Limits on short-range order in an alloy on the oblique lattice

The infinite oblique lattice consists of the integer points (x, y), with metric R² = 3x² + 2xy + 4y². A fraction θ of the sites hold solute atoms (n = 1), and the rest host atoms (n = 0). Each symmetry class of pairs has a mean P = ⟨nᵢnⱼ⟩ and a Warren–Cowley parameter α = (P − θ²)/(θ − θ²).

class | R² | example | pairs per site
1 | 3 | (0,0) to (1,0) | 1
2 | 4 | (0,0) to (0,1) | 1
3 | 5 | (1,0) to (0,1) | 1
7 | 16 | (0,0) to (0,2) | 1

Bound α₇ from both sides, over all arrangements with (θ, α₁, α₂, α₃) = (1/5, 0.15, −0.25, 0.1), (1/3, −0.5, 0.8, −0.4), (1/2, 0.1, −0.6, −0.5) or (1/3, −0.35, −0.3, −0.25).

An inequality that holds in every state of a small cluster can be averaged over all the cluster's symmetry images. That makes it a linear constraint on the moments (θ, P₁, P₂, P₃, P₇) in any configuration, periodic or not. Below, a, b, c, … are the values on a cluster's sites, in order, and brackets give the classes of their pairs. Coexisting domains of periodic structures attain any weighted mean of their moments.

For (1/5, 0.15, −0.25, 0.1), P = (1 + 4α)/25.
Trivially P₁ ≥ 0, so α₁ ≥ −1/4. Let I be the pure host, with moments (0, 0, 0, 0, 0). Let II be solute atoms only where 2x − y ≡ 0, 1 mod 5 (5-site cell), with moments (2/5, 0, 1/5, 0, 0). The mixture (1/2) I + (1/2) II attains it.
On the pair a (0,0), b (1,0) [in class 1], L₁ = ⟨b(1−a)⟩ = θ − P₁ ≥ 0.
P₁ = θ − L₁ ≤ 1/5, so α₁ ≤ 1. Let III be the pure solute, with moments (1, 1, 1, 1, 1). The mixture (4/5) I + (1/5) III attains it.

Now fix α₁ = 0.15, so that P₁ = 8/125.
Trivially P₂ ≥ 0, so α₂ ≥ −1/4. Let IV be solute atoms only at (0,0), with periods (2,0), (0,2) (4-site cell), with moments (1/4, 0, 0, 0, 1/4). Let V be solute atoms only where y ≡ 0 mod 2 (2-site cell), with moments (1/2, 1/2, 0, 0, 1/2). The mixture (41/125) I + (68/125) IV + (16/125) V attains it.
On (0,0), (0,1) [in class 2], L₂ = ⟨b(1−a)⟩ = θ − P₂ ≥ 0.
P₂ = θ − L₂ ≤ 1/5, so α₂ ≤ 1. Let VI be solute atoms only where x ≡ 0 mod 2 (2-site cell), with moments (1/2, 0, 1/2, 0, 1/2). The mixture (83/125) I + (34/125) VI + (8/125) III attains it.

Now fix α₂ = −0.25, so that P₁ = 8/125 and P₂ = 0.
Trivially P₃ ≥ 0, so α₃ ≥ −1/4. The mixture (41/125) I + (68/125) IV + (16/125) V attains it.
On the triangle a (0,0), b (1,0), c (0,1) [ab in class 1; ac in 2; bc in 3], the integer N = a−b+c has ⟨N⟩ = θ and ⟨N²⟩ = 3θ − 2P₁ + 2P₂ − 2P₃, so N(N−1) ≥ 0 gives L₃ = θ − P₁ + P₂ − P₃ ≥ 0.
P₃ = θ − P₁ + P₂ − L₃ ≤ 17/125, so α₃ ≤ 3/5. Let VII be solute atoms only where x + y ≡ 0 mod 2 (2-site cell), with moments (1/2, 0, 0, 1/2, 1/2). The mixture (3/5) I + (34/125) VII + (16/125) V attains it.

Now fix α₃ = 0.1, so that P₁ = 8/125, P₂ = 0 and P₃ = 7/125.
Trivially P₇ ≥ 0, so α₇ ≥ −1/4. Let VIII be solute atoms only where x − y ≡ 0 mod 3 (3-site cell), with moments (1/3, 0, 0, 0, 0). Let IX be solute atoms only where x + y ≡ 0 mod 3 (3-site cell), with moments (1/3, 0, 0, 1/3, 0). Let X be solute atoms only where y ≡ 0 mod 3 (3-site cell), with moments (1/3, 1/3, 0, 0, 0). The mixture (2/5) I + (6/25) VIII + (21/125) IX + (24/125) X attains it.
On (0,0), (0,2) [in class 7], L₄ = ⟨b(1−a)⟩ = θ − P₇ ≥ 0.
P₇ = θ − L₄ ≤ 1/5, so α₇ ≤ 1. The mixture (11/25) I + (8/25) IV + (14/125) VII + (16/125) V attains it. These bounds on α₇ span 100% of a lone pair's range, −1/4 to 1.

For (1/3, −0.5, 0.8, −0.4), P = (1 + 2α)/9, so P₁ = 0, P₂ = 13/45 and P₃ = 1/45.
On (0,0), (0,1), (0,2) [ab, bc in 2; ac in 7], (a−b+c)(a−b+c−1) ≥ 0 gives L₅ = θ − 2P₂ + P₇ ≥ 0.
P₇ = 2P₂ + L₅ − θ ≥ 11/45, so α₇ ≥ 3/5. Let XI be solute atoms only where 2x + y ≡ 0, 1 mod 4 (4-site cell), with moments (1/2, 0, 1/4, 1/4, 0). The mixture (14/45) I + (1/9) II + (4/45) XI + (22/45) VI attains it.
P₇ = θ − L₄ ≤ 1/3, so α₇ ≤ 1. The mixture (13/45) I + (4/45) IV + (2/45) VII + (26/45) VI attains it. These bounds on α₇ span 27% of a lone pair's range, −1/2 to 1. They rule out α₇ = 0.

For (1/2, 0.1, −0.6, −0.5), P = (1 + α)/4, so P₁ = 11/40, P₂ = 1/10 and P₃ = 1/8.
On the sites of L₅, (a+b+c−1)(a+b+c−2) ≥ 0 gives L₆ = 1 − 3θ + 2P₂ + P₇ ≥ 0.
P₇ = 3θ + L₆ − 1 − 2P₂ ≥ 3/10, so α₇ ≥ 1/5. The mixture (1/20) VII + (2/5) XI + (11/20) V attains it.
P₇ = θ − L₄ ≤ 1/2, so α₇ ≤ 1. The mixture (1/4) VII + (1/5) VI + (11/20) V attains it. These bounds on α₇ span 40% of a lone pair's range, −1 to 1. They rule out α₇ = 0.

For (1/3, −0.35, −0.3, −0.25), P = (1 + 2α)/9, so P₁ = 1/30, P₂ = 2/45 and P₃ = 1/18.
Trivially P₇ ≥ 0, so α₇ ≥ −1/2. Let XII be solute atoms only where y ≡ 0, 1 mod 4 (4-site cell), with moments (1/2, 1/2, 1/4, 1/4, 0). The mixture (11/180) I + (37/60) VIII + (7/60) IX + (5/36) II + (1/15) XII attains it.
On a (0,0), b (1,0), c (0,1), d (1,1), e (0,2), add these lines, whose means follow the arrows:
  −(b + c + d) → −3θ
  ab + cd → 2P₁
  bd + ce → 2P₂
  bc + de → 2P₃
  −ae → −P₇
Over 2⁵ states the least sum is −1, so L₇ = 1 − 3θ + 2P₁ + 2P₂ + 2P₃ − P₇ ≥ 0.
P₇ = 1 − 3θ + 2P₁ + 2P₂ + 2P₃ − L₇ ≤ 4/15, so α₇ ≤ 7/10. The mixture (8/15) IV + (1/5) VIII + (1/9) VII + (4/45) VI + (1/15) V attains it. These bounds on α₇ span 80% of a lone pair's range, −1/2 to 1.

The searches whose results were kept took 0.02 s, with candidate clusters and inequalities already listed.